Lower bounds from spin-reflection positivity for benzocyclooctatetraene in the Pariser–Parr–Pople model

The molecule is C₁₂H₁₀, with the SMILES C1=CC=Cc2ccccc2C=C1. Its 12 carbons, numbered in that order, have one π orbital each, and the 13 bonds are 1–2–…–12, 1–12 and 5–10. The Hamiltonian is H = −t Σ hᵢⱼ + U Σ nᵢ↑nᵢ↓ + Σ Vᵢⱼ(nᵢ − 1)(nⱼ − 1), where hᵢⱼ = Σσ (c†ᵢσ cⱼσ + h.c.) hops along a bond. Here t = 2.4 eV and U = 11.26 eV. The geometry is idealized as flat, with bonds of 1.4 Å and regular rings. The last sum has each pair of atoms once. At r Å apart, Vᵢⱼ is Ohno's form U/√(1 + (Ur/14.4)²) rounded to 0.01 eV, which at the shortest distances gives 7.59 eV at 1.40 Å, 5.62 eV at 2.22 Å and 5.25 eV at 2.425 Å.

E(M) is the lowest energy of this finite lattice model with 12 π electrons and Sᶻ = M, that is, with total spin at least M. We certify these energies and the spin gap.

Bounds are rounded outwards (lower ones down, upper ones up), unless marked ≈. Differences and percentages come from the printed numbers, and errors marked < are rounded up.

Atoms 1, 3, 5, 7, 9 and 11 form one sublattice, against six in the other, and we start from half the difference, M = 0. Exchange particles and holes for the down spins, with a sign on one sublattice. A state becomes a 924×924 matrix W, indexed by the occupations a of six up electrons and b of six down holes. H acts as L(W) = TW + WT + D∘W, where T is the spinless hopping, ∘ multiplies entries, and D(a, b) = ½Σᵢⱼ Vᵢⱼ(aᵢ − bᵢ)(aⱼ − bⱼ) with Vᵢᵢ = 11.26 eV. Moving one electron from atom 1 to 2 costs D = 11.26 − 7.59 = 3.67 eV. The matrix V has no eigenvalue below 1.66 eV, so the cross term −a·Vb is minus a Gram matrix.

Replacing a Hermitian W by |W| can't raise that term and changes no other, so some lowest state has W₀ ⪰ 0 (Lieb). If W ≻ 0 and L(W) ⪰ eW, then E(0) tr(W₀W) = tr(W₀L(W)) ≥ e tr(W₀W). This matrix form of Barta's bound needs only 924×924 factorizations for 853,776 amplitudes. The Hückel levels are ±5.479, ±4.205, ±3.633, ±3.003, ±2.199 and ±0.346 eV. W = 1 has L(W) = 2T, so the lowest six give e ≈ 2×(−18.865) = −37.730 eV. The best determinant found gives −25.57462 eV and a converged Lanczos vector −27.25877 eV. Errors below are measured from the latter, as shares of the correlation energy between the two, 1.68415 eV.

The matrix exp(−βT) is a projected spin-density-wave state, and multiplying its entries by exp(−gD), a Jastrow factor, keeps it positive (β and g are in 1/eV). With tr W² = 1 and δ = 10⁻⁷ added to the diagonal, the largest e and the Rayleigh quotient bracket E(0) (a dash is below −100):

β | g = 0 | g = 0.02 | g = 0.05 | g = 0.07 | g = 0.1
0.3 | [−38, −24.8] | [−30.1, −24.5] | [−29.2, −23.8] | [−29.5, −23.2] | [−30.1, −22.1]
0.5 | [–, −25.9] | [−75, −26.33] | [−31.6, −26.48] | [−28.4, −26.35] | [−28.9, −25.8]
0.7 | [–, −25.6] | [–, −26.30] | [−46, −26.83] | [−30.7, −26.93] | [−29.1, −26.76]
1.5 | [–, −25.0] | [–, −25.9] | [−80, −26.76] | [−62, −27.03] | [−49, −27.10]
3 | [–, −25.0] | [–, −25.9] | [–, −26.71] | [−92, −26.98] | [−73, −27.07]
10 | [–, −25.0] | [–, −25.8] | [–, −26.64] | [–, −26.91] | [–, −27.00]

The best lower bound here, at β = 0.5 and g = 0.07, errs by 68%, and the best upper bound, at β = 1.5 and g = 0.1, by 9.4%. The latter state's own lower bound is worse than that of W = 1. Lanczos vectors grown from W = 1 needn't be positive, so δ is tuned for their lower bounds.

steps | least eigenvalue of W | δ | E(0) ≥ | error | E(0) ≤ | error
4 | −0.04 | 0.1 | −32.51 | 312% | −21.262 | 356%
8 | −0.008 | 0.1 | −28.96 | 101% | −26.621 | 38%
12 | −0.002 | 0.03 | −29.81 | 151% | −27.147 | 6.6%
16 | −0.001 | 0.01 | −30.24 | 177% | −27.231 | 1.6%
24 | −10⁻⁴ | 0.001 | −27.55 | 17% | −27.25858 | 0.011%
32 | −2×10⁻⁵ | 10⁻⁴ | −27.290 | 1.9% | −27.25877 | <0.0006%

After 90 Lanczos steps, W's eigenvalues begin 0.894, 0.286, 0.173, 0.138 and 0.112, and six of the 924 are below 10⁻⁷. With δ = 10⁻⁷ it proves −27.25880 ≤ E(0) ≤ −27.25877 eV, in 11 s. Other sectors go the same way.

M | size of W | free electrons | E(M) ≥ | E(M) ≤ | E(M) − E(M − 1)
0 | 924 | −37.730 | −27.2588 | −27.2587 | –
1 | 792 | −37.038 | −26.5146 | −26.5145 | [0.7441, 0.7443]
2 | 495 | −32.640 | −23.0165 | −23.0164 | [3.4980, 3.4982]
3 | 220 | −26.634 | −18.2957 | −18.2956 | [4.7207, 4.7209]
4 | 66 | −19.368 | −13.0690 | −13.0689 | [5.2266, 5.2268]
5 | 12 | −10.958 | −7.3246 | −7.3245 | [5.7443, 5.7445]
6 | 1 | 0.000 | 0.0000 | 0.0000 | [7.3245, 7.3246]

So the ground state is a singlet, and the lowest state of higher spin is 0.7441 to 0.7443 eV above it, against 0.692 eV for free electrons.